10 repelling beads joined by 12 springs

Classical beads a to j move in three dimensions. Each of the springs ab, bc, be, cd, ce, cj, ef, fg, fh, fj, hi, hj has the energy r²/2, and each of the 45 pairs of beads adds 1/r³, r being their distance. Springs can cross. Enclose the lowest energy E₀.

Bounds are rounded outwards (lower ones down, upper ones up), the best c down, and energies in other dimensions up. Gaps come from the printed bounds.

For any w > 0, 1/r³ ≥ m(w) − wr²/2 with m = (5/2)(w/3)^(3/5), and equality at w = 3/r⁵. Giving each pair a weight w leaves Σ m(w) plus a quadratic form in the positions, with the matrix Ω = L − L(w), where L is the springs' graph Laplacian and L(w) that of the weights. So Ω ⪰ 0 proves E₀ ≥ Σ m(w).

Equal weights. The degrees are 1, 3, 4, 1, 3, 4, 1, 3, 1, 3, and det(λ − L) = λ(λ⁴ − 12λ³ + 46λ² − 62λ + 25)(λ⁵ − 12λ⁴ + 50λ³ − 86λ² + 57λ − 12). Its lowest nonzero root, 0.4063, must cover the eigenvalue 10w of L(w), so w = 0.04063 and E₀ ≥ 8.51.

Paths. There are 12, 16, 11, 5, 1 pairs at graph distances D = 1, 2, 3, 4, 5. Try w = c/D⁵. By Cauchy–Schwarz a pair's r² is at most D times the sum of r² along a shortest path, so it loads each spring there by c/D⁴, shared equally among such paths. The loads, divided by c, are
cj ef: 1 + 4/16 + (9/2)/81 + (5/2)/256 + (1/2)/625 = 1.3161
cd fg: 1 + 3/16 + 3/81 + 2/256 = 1.2323
bc fh: 1 + 3/16 + (5/2)/81 + 1/256 + (1/2)/625 = 1.2231
ab hi: 1 + 2/16 + 3/81 + 2/256 + 1/625 = 1.1714
be hj: 1 + 2/16 + (5/2)/81 + 2/256 + (1/2)/625 = 1.1645
ce fj: 1 + 2/16 + 1/81 + (1/2)/256 = 1.1393
Loads up to 1 keep Ω ⪰ 0, so c ≈ 0.7598. The unrounded c gives m ≈ 1.0967, 0.1371, 0.0406, 0.0171, 0.0088 and E₀ ≥ 15.89. Testing Ω directly allows c = 0.8318, for 16.78.

Free weights. E is convex in the Gram matrix of the beads, so its minimum in 9 dimensions is easy to find, and its unrounded distances give the best w, here rounded down.
pairs | D | r | w | m
ab hi | 1 | 1.292 | 0.833 | 1.1589
bc fh | 1 | 1.329 | 0.724 | 1.0654
be hj | 1 | 1.277 | 0.884 | 1.2010
cd fg | 1 | 1.323 | 0.739 | 1.0786
ce fj | 1 | 1.300 | 0.807 | 1.1371
cj ef | 1 | 1.367 | 0.627 | 0.9773
ac fi | 2 | 2.563 | 0.0271 | 0.1484
ae ij | 2 | 2.445 | 0.0343 | 0.1709
bd gh | 2 | 2.201 | 0.058 | 0.2343
bf ch | 2 | 2.614 | 0.0245 | 0.1397
bj eh | 2 | 2.512 | 0.0299 | 0.1574
cf | 2 | 2.054 | 0.082 | 0.2884
de gj | 2 | 2.614 | 0.0245 | 0.1397
dj eg | 2 | 2.209 | 0.057 | 0.2318
ej | 2 | 1.704 | 0.209 | 0.5055
ad gi | 3 | 3.087 | 0.0106 | 0.0845
af ci | 3 | 3.813 | 0.00372 | 0.0451
aj ei | 3 | 3.803 | 0.00376 | 0.0454
bg dh | 3 | 3.450 | 0.00613 | 0.0608
bh | 3 | 3.603 | 0.00494 | 0.0534
cg df | 3 | 3.259 | 0.00816 | 0.0722
ag di | 4 | 4.441 | 0.00173 | 0.0285
ah bi | 4 | 4.880 | 0.00108 | 0.0215
dg | 4 | 4.530 | 0.00157 | 0.0269
ai | 5 | 6.164 | 0.000337 | 0.0107
Ω has the diagonal 0.084, 0.434, 0.958, 0.093, 0.324, 0.958, 0.093, 0.434, 0.084, 0.324, and exact elimination finds only the positive pivots 0.08, 0.104, 0.473, 0.01, 0.09, 0.115, 0.007, 0.06, 0.001. So E₀ ≥ 17.281. Weights of 14 digits (0.01 s) give 17.292073, and with the best of 150 descents in 3D,
17.292073 ≤ E₀ ≤ 17.292074.

Relative to the upper bound, the gap is 51% with equal weights, 8.1% with paths, 3.0% with the best c and under 0.0001% with free weights. The relaxed optimum spans 2 dimensions (numerically), with Σx² = 29.6, 9.72 along its principal axes. In a ground state the form ½ Σ Ω_ij x_i·x_j of the 14-digit weights can't exceed their gap, 1×10⁻⁶. Past its lowest 3, the eigenvalues of that Ω exceed 0.0019, so the squared distances from a plane sum to at most 0.002. In 1D the best found is 31.086.